The lowest [3,1]Pᵉ level of four electrons on a many-valley donor of charge 18, by projecting the repulsion

In an isotropic effective-mass model, four electrons with spin and valley labels are bound to a fixed charge Z = 18. In the continuum and in effective hartree, H = Σᵢ(pᵢ²/2 − 18/rᵢ) + Σᵢ<ⱼ 1/rᵢⱼ. The sector [3,1]Pᵉ has an orbital function of Young symmetry [3,1] (three electrons can share an orbital, but not four), L = 1 and even parity, with multiplets at E₁ ≤ E₂ ≤ …. Enclose E₁.

Bounds and ranges are rounded outwards (lower ends down, upper ends up), with the blocks' levels rounded down. The shares kept and each step's gap come from the printed numbers.

Without repulsion the orbitals lie at −162/n², and [3,1]Pᵉ begins with 1s²2p² at −405; 1s²2p3p (two levels) at −382.5. So E₁ ≥ −405. As Z → ∞ the lowest level becomes 1s²2p². The hydrogenic Slater integrals of 1s²2p², in units of Z, are F⁰ = 5/8 for 1s²; F⁰ = 59/243, G¹ = 112/2187 for 1s2p; F⁰ = 93/512, F² = 45/512 for 2p².

For a projector P on pair functions, Cauchy–Schwarz gives 1/r₁₂ ≥ P(P r₁₂ P)⁻¹P (Bazley). With a single function this replaces ⟨1/r₁₂⟩ by 1/⟨r₁₂⟩. At Z = 18 the six pairs of 1s²2p² [3,1]Pᵉ are:
pair | number | ⟨1/r₁₂⟩ | ⟨r₁₂⟩ | share kept
1s² [2]S | 1 | F⁰ = 11.25 | 0.1215 | 73%
1s2p [1,1]P° | 1 | F⁰ − G¹/3 = 4.063 | 0.2990 | 82%
1s2p [2]P° | 3 | F⁰ + G¹/3 = 4.678 | 0.2838 | 75%
2p² [1,1]Pᵉ | 1 | F⁰ − F²/5 = 2.953 | 0.4010 | 84%
Summed over pairs, that keeps 24.6 of a repulsion of 32.3.

Let P cover all pairs from 1s, 2p, so that an electron outside this set feels no repulsion. Lower all omitted orbitals of each l to the first of them, written for instance ≥3p (Fox). This comparison Hamiltonian splits into blocks. The inner block, with all four in the set, has two states, starting at −380.332. The others have infinitely degenerate levels. Here are the lowest few, one for each symmetry of the core, which is named by its largest component:
1s²2p [2,1]P° + ≥3p: −349.462 − 162/9 ≥ −367.462
1s²2p [3]P° + ≥3p: −349.194 − 162/9 ≥ −367.194
1s² [2]S + ≥3p, ≥3p: −315.741 − 162/9 − 162/9 ≥ −351.741
No such block undercuts −380.332, so E₁ ≥ −380.332.

Next we add hydrogenic shells or compact orbitals r^(l+j) exp(−36r), j = 0, 1, …, whose one-electron levels are also replaced by lower bounds. Compact (1,1) means one s and one p in all. At each step E₁ lies above the lesser of the two block columns, and below full CI in the same orbitals, all verified in interval arithmetic. Gaps are relative to 30.781, the best CI energy's rise above −405, and times leave out the integrals and the other moves.
step | added | states | inner block's lowest level | lowest other block | CI | gap | seconds | other moves tried, and their gaps
1 | 1s, 2p | 2 | −380.332 | [2,1]P° + ≥3p at −367.462 | −372.702 | 25% | 0.1 | –
2 | compact (1,1) | 26 | −377.657 | [2,1]P° + ≥3p at −365.140 | −372.863 | 16% | 0.05 | 3p: 20%
3 | compact (2,2,1) | 266 | −376.357 | [2,1]P° + ≥3p at −364.335 | −373.164 | 10% | 0.2 | 3p: 11%
4 | 3p | 549 | −375.874 | [2,1]P° + ≥4p at −356.278 | −373.876 | 6.5% | 0.2 | compact (3,3,2,1): 6.9%; 3d: 10%
5 | compact (3,3,2,1) | 2938 | −375.229 | [2,1]P° + ≥4p at −355.950 | −374.021 | 3.9% | 0.7 | 4p: 5.8%; 3d: 6.3%
6 | compact (5,4,3,2) | 11217 | −374.904 | [2,1]P° + ≥4p at −355.793 | −374.119 | 2.6% | 2.0 | 4p: 3.4%; 3d: 3.7%
7 | compact (7,6,5,4,3) | 107304 | −374.573 | [2,1]P° + ≥4p at −355.653 | −374.219 | 1.2% | 25 | 4p: 2.2%; 3d: 2.4%
Thus −374.573 ≤ E₁ ≤ −374.219, from step 7.

These diagnostics are uncertified, and use unrounded values. The last CI state's repulsion of 29.3 comes mainly from the pair symmetries below. The fourth column is the share that the projection misses in each step's own CI state. The last is how far the lowest inner level, whichever state that then is, falls if this symmetry's repulsion is dropped.
symmetry | pairs | repulsion | missed at steps 1–7 | fall
[2]P° | 3.00 | 12.1 | 25%, 15%, 6.9%, 4.9%, 2.3%, 1.5%, 0.68% | 12.7
[2]S | 1.00 | 10.9 | 27%, 6.6%, 3.3%, 3.3%, 2.4%, 1.9%, 1.3% | 10.9
[1,1]P° | 1.00 | 3.68 | 18%, 11%, 5.5%, 3.6%, 1.5%, 0.64%, 0.14% | 3.80
[1,1]Pᵉ | 1.00 | 2.56 | 16%, 13%, 9.8%, 6.7%, 4.9%, 3.4%, 1.2% | 2.55
In all 0.26 is missed, 55% of it in [2]S pairs, against a last gap of 0.354. Traces aside, the CI state (in brackets, the inner block's) has 2.000 (2.000) s and 2.000 (2.000) p electrons, and in unscreened orbitals it includes 95.2% (94.8%) 1s²2p² and 3.8% (3.6%) 1s²2p3p.

A core with L = 0 and even parity can't couple with a free electron to Pᵉ. The [3,1]Pᵉ continuum starts at the lowest [2,1]P° level of three electrons, which a separate calculation puts in [−345.35, −345.34]. So E₁ is bound by 28.86 to 29.24. With the inner block's next level in place of its lowest, the lower bound on E₂ first clears −374.219 at step 1, with −367.462, and reaches −358.604 at step 7, which proves E₂ − E₁ ≥ 15.615.

Beyond first order, Δ = E₁ + (5/4)Z² − 1.79440Z lies in [−1.873, −1.518]. Projection and CI at other charges give:
Z = 6 (1s, 2p–3p, 3d + 25 compact): E₁ in [−35.856, −35.783], Δ in [−1.623, −1.549]
Z = 10 (1s, 2p–3p + 25 compact): E₁ in [−108.782, −108.582], Δ in [−1.726, −1.526]